Lower bounds from smaller clusters, for charges (−2, +2, +1, −1) of masses (5, 1.5, 1.5, 1)

Four point charges move in continuous three-dimensional space, with H = Σ pᵢ²/2mᵢ + Σᵢ<ⱼ qᵢqⱼ/rᵢⱼ and ħ = 1. Particles 1 to 4 have charges −2, +2, +1, −1 and masses 5, 1.5, 1.5, 1. E is the bottom of the spectrum, at zero total momentum. Labels such as 12 name groups of particles. Bound E by splitting H.

Bounds are rounded outwards (lower ones down, upper ones up). Gaps, and percentages of them, come from the printed numbers.

If H is split into pieces, E is at least the sum of their ground energies. An attraction −g/r with kinetic energy νk²/2, where the momentum k is conjugate to the separation, has the ground energy −g²/(2ν). An isolated pair has ν = 1/mᵢ + 1/mⱼ:
attracting pairs | g | ν | energy alone
12 | 4 | 13/15 | −9.231
13 | 2 | 13/15 | −30/13
24 | 2 | 5/3 | −1.2
34 | 1 | 5/3 | −0.3

Drop the repulsions (14, 23) and divide each particle's kinetic energy equally among its attractions. Rounded down, the pairs get ν₁₂ = ν₁₃ = 13/30; ν₂₄ = ν₃₄ = 5/6, so E ≥ −½[16/(13/30) + 4/(13/30) + 4/(5/6) + 1/(5/6)] ≥ −26.077. Better, particle 1 gives all to 12; 2 gives all to 12; 3 gives all to 13; 4 gives 0.67 to 24 and 0.33 to 34. Then ν₁₂ = 13/15; ν₁₃ = 2/3; ν₂₄ = 0.67; ν₃₄ = 0.33, and E ≥ −½[16/(13/15) + 4/(2/3) + 4/0.67 + 1/0.33] ≥ −16.731.

At zero total momentum p₁ can be eliminated, and any combination Σcₙpₙ with cⱼ − cᵢ = 1 (and c₁ = 0) is conjugate to the separation of i and j. A semidefinite program picks
k₁₂ = p₂ + 0.198p₃ + 0.335p₄, ν₁₂ = 0.849
k₁₃ = 0.062p₂ + p₃ + 0.24p₄, ν₁₃ = 0.758
k₂₄ = −0.113p₂ + 0.097p₃ + 0.887p₄, ν₂₄ = 1.029
k₃₄ = 0.019p₂ − 0.337p₃ + 0.663p₄, ν₃₄ = 0.569
To three decimals, Σνk² is 0.865p₂² + 0.866p₃² + 1.199p₄² + 0.4p₂·p₃ + 0.399p₂·p₄ + 0.399p₃·p₄, and twice the kinetic energy is 0.867p₂² + 0.867p₃² + 1.2p₄² + 0.4p₂·p₃ + 0.4p₂·p₄ + 0.4p₃·p₄. Unrounded, the latter minus the former is positive semidefinite. So E ≥ −½[16/0.849 + 4/0.758 + 4/1.029 + 1/0.569] ≥ −14.884.

A triple can also keep part of a repulsion. Each takes a positive part of the kinetic form, which fixes its three ν (rounded here, with their shares of the isolated values; the rest of each is spent in triples that lack that pair). Its energy is at least inf (hφ)/φ for its Hamiltonian h and any φ > 0 (Barta). Here log φ is a polynomial of 255 terms in compactified distances, and Bernstein expansions verify the infimum. With optimized shares:
123: potential −1.92/r₁₂ − 1.94/r₁₃ + 1.94/r₂₃, with ν₁₂ = 0.4156 (48%), ν₁₃ = 0.5131 (59%), ν₂₃ = 0.3637 (27%). Its pair 12 alone would have −4.435, and the triple is above −4.4591.
124: potential −2.08/r₁₂ − 1.94/r₂₄ + 1.94/r₁₄, with ν₁₂ = 0.4510 (52%), ν₂₄ = 0.7234 (43%), ν₁₄ = 0.0986 (8.2%). Its pair 12 alone would have −4.796, and the triple is above −4.8106.
134: potential −0.06/r₁₃ − 0.41/r₃₄ + 0.06/r₁₄, with ν₁₃ = 0.1421 (16%), ν₃₄ = 0.6785 (41%), ν₁₄ = 0.2642 (22%). Its pair 34 alone would have −0.1239, and the triple is above −0.1252.
234: potential −0.06/r₂₄ − 0.59/r₃₄ + 0.06/r₂₃, with ν₂₄ = 0.3811 (23%), ν₃₄ = 0.9824 (59%), ν₂₃ = 0.1406 (11%). Its pair 34 alone would have −0.1772, and the triple is above −0.1780.
So E ≥ −4.4591 − 4.8106 − 0.1252 − 0.1780 ≥ −9.573.

From above, the separately calculated fragments 12 + 34 give E ≤ −9.530, which 200 correlated Gaussians don't improve. Relative to that energy:
pieces | E ≥ | gap | seconds
pairs, equal shares | −26.077 | 174% | –
pairs, tuned shares | −16.731 | 76% | –
pairs, mixed momenta | −14.884 | 56% | 0.03
triples | −9.573 | 0.45% | 84
Thus −9.573 ≤ E ≤ −9.530, from the row for triples. Triples close 99% of the gap that pairs leave.

The rest is uncertified. The triples' own trial energies add up to −9.534, so up to about 91% of their gap comes from bounding them, and the rest from the splitting. With the repulsions dropped, the best triples would give about −14.7. The last column is the loss, relative to |E|, of the best splitting without that triple and its copies.
triple | loss without it
123 | 23%
124 | 16%
134 | under 0.5%
234 | under 0.5%